The order of the low levels of LiH₂³⁺ (triangle with sides R and 3R/2 at 60°, R = 1.25 bohr)

Two electrons move in the continuum around fixed nuclei: H(1) is a distance R from Li and H(2) is 3R/2 from it, at an angle of 60°, where R = 1.25. In atomic units Ĥ = h₁ + h₂ + 1/r₁₂, with h = −∇²/2 − 1/r_H(1) − 3/r_Li − 1/r_H(2). Energies omit the nuclear repulsion, 3/1.25 + 1/1.654 + 3/1.875 ≈ 4.605. The point group is Cs, with H(1) at (0.88, 0, 0), Li at (−0.29, −0.46, 0) and H(2) at (−0.0179, 1.39, 0). Levels are numbered 1¹A′, 2¹A′, … in each sector. How much of their order can be proved?

Bounds are rounded outwards (lower ones down, upper ones up). Gaps come from the printed numbers.

The states of h below −0.95 are counted by the eigenvalues above 1 of its Birman–Schwinger kernel. Expanding that in 1518 Sturmians, with a bound on the rest, shows that eigenvalue number 15 is at most 0.955, so there are only 14: 10×a′ + 4×a″. Gaussian orbitals |i⟩ approximate those, and 6×a′ + 2×a″ more allow for correlation. Bounds on their residuals prove h ≥ Σ eᵢ|i⟩⟨i| − 0.95(1 − P), where P projects on all 22. These are the main ones used below, with their radius about the centre of charge, their mean inverse distance from each kind of centre (which shows where they sit) and their e:

orbital | √⟨r²⟩ | ⟨1/r_H(1)⟩ | ⟨1/r_Li⟩ | ⟨1/r_H(2)⟩ | e
1a′ | 0.767 | 0.84 | 2.98 | 0.54 | −5.855
2a′ | 1.28 | 1.26 | 0.92 | 0.86 | −2.957
3a′ | 1.49 | 0.85 | 0.79 | 0.83 | −2.459
1a″ | 1.54 | 0.67 | 0.85 | 0.52 | −2.219
4a′ | 2.0 | 0.51 | 0.84 | 0.39 | −1.955

Without repulsion a configuration has its bare energy, the sum of its e. A state with an electron outside P is only known to lie above −5.855 − 0.95 = −6.805, a ceiling on every bound from these orbitals. Bazley's projection restores part of the repulsion: by Cauchy–Schwarz, 1/r₁₂ is at least the operator that is (Q r₁₂ Q)⁻¹ on a set Q of configurations and 0 elsewhere, so that replacement lowers every level. Here Q holds all 484 products, and the true Ĥ in the same space gives upper bounds (8.6 s). Each gap is relative to the level's distance below the one-electron ion at −5.854.

level | leading configuration (uncertified) | its bare energy | lower | upper | gap
1¹A′ | (1a′)² 96% | −5.855 − 5.855 = −11.710 | −10.145 | −9.995 | 3.6%
1³A′ | 1a′ 2a′ 97% | −5.855 − 2.957 = −8.812 | −8.128 | −8.113 | 0.66%
2¹A′ | 1a′ 2a′ 90% | −5.855 − 2.957 = −8.812 | −8.009 | −7.957 | 2.5%
2³A′ | 1a′ 3a′ 95% | −5.855 − 2.459 = −8.314 | −7.649 | −7.631 | 1.0%
3¹A′ | 1a′ 3a′ 90% | −5.855 − 2.459 = −8.314 | −7.594 | −7.560 | 2.0%
1³A″ | 1a′ 1a″ 95% | −5.855 − 2.219 = −8.074 | −7.387 | −7.368 | 1.3%
1¹A″ | 1a′ 1a″ 90% | −5.855 − 2.219 = −8.074 | −7.331 | −7.294 | 2.6%
3³A′ | 1a′ 4a′ 94% | −5.855 − 1.955 = −7.810 | −7.198 | −7.182 | 1.2%
4¹A′ | 1a′ 4a′ 87% | −5.855 − 1.955 = −7.810 | −7.134 | −7.095 | 3.1%

The same calculation puts every other level at −6.943 or above, so exactly 5·1 + 4·3 = 17 states lie lower, counting each level's spin and spatial degeneracy. The proved order is 1¹A′ < 1³A′ < 2¹A′ < 2³A′ < 3¹A′ < 1³A″ < 1¹A″ < 3³A′ < 4¹A′.

Separate Temple–Lehmann bounds with correlated Gaussians narrow 1¹A′ to [−10.0074980, −10.0074800], 1³A′ to [−8.116145, −8.115671] and 1³A″ to [−7.373322, −7.372782].

Where one configuration makes up at least half of both a triplet and a singlet of the same symmetry, the best of these enclosures test Hund's rule. The means are those of the pure configuration in each spin:

configuration | levels | ⟨r₁₂⟩ | ⟨1/r₁₂⟩ | singlet − triplet | lower level
1a′ 2a′ | 1³A′, 2¹A′ | 1.59, 1.47 | 0.730, 0.925 | [0.106671, 0.159145] | triplet
1a′ 3a′ | 2³A′, 3¹A′ | 1.65, 1.55 | 0.716, 0.829 | [0.037, 0.089] | triplet
1a′ 1a″ | 1³A″, 1¹A″ | 1.58, 1.47 | 0.753, 0.888 | [0.041782, 0.079322] | triplet
1a′ 4a′ | 3³A′, 4¹A′ | 1.79, 1.73 | 0.667, 0.808 | [0.048, 0.103] | triplet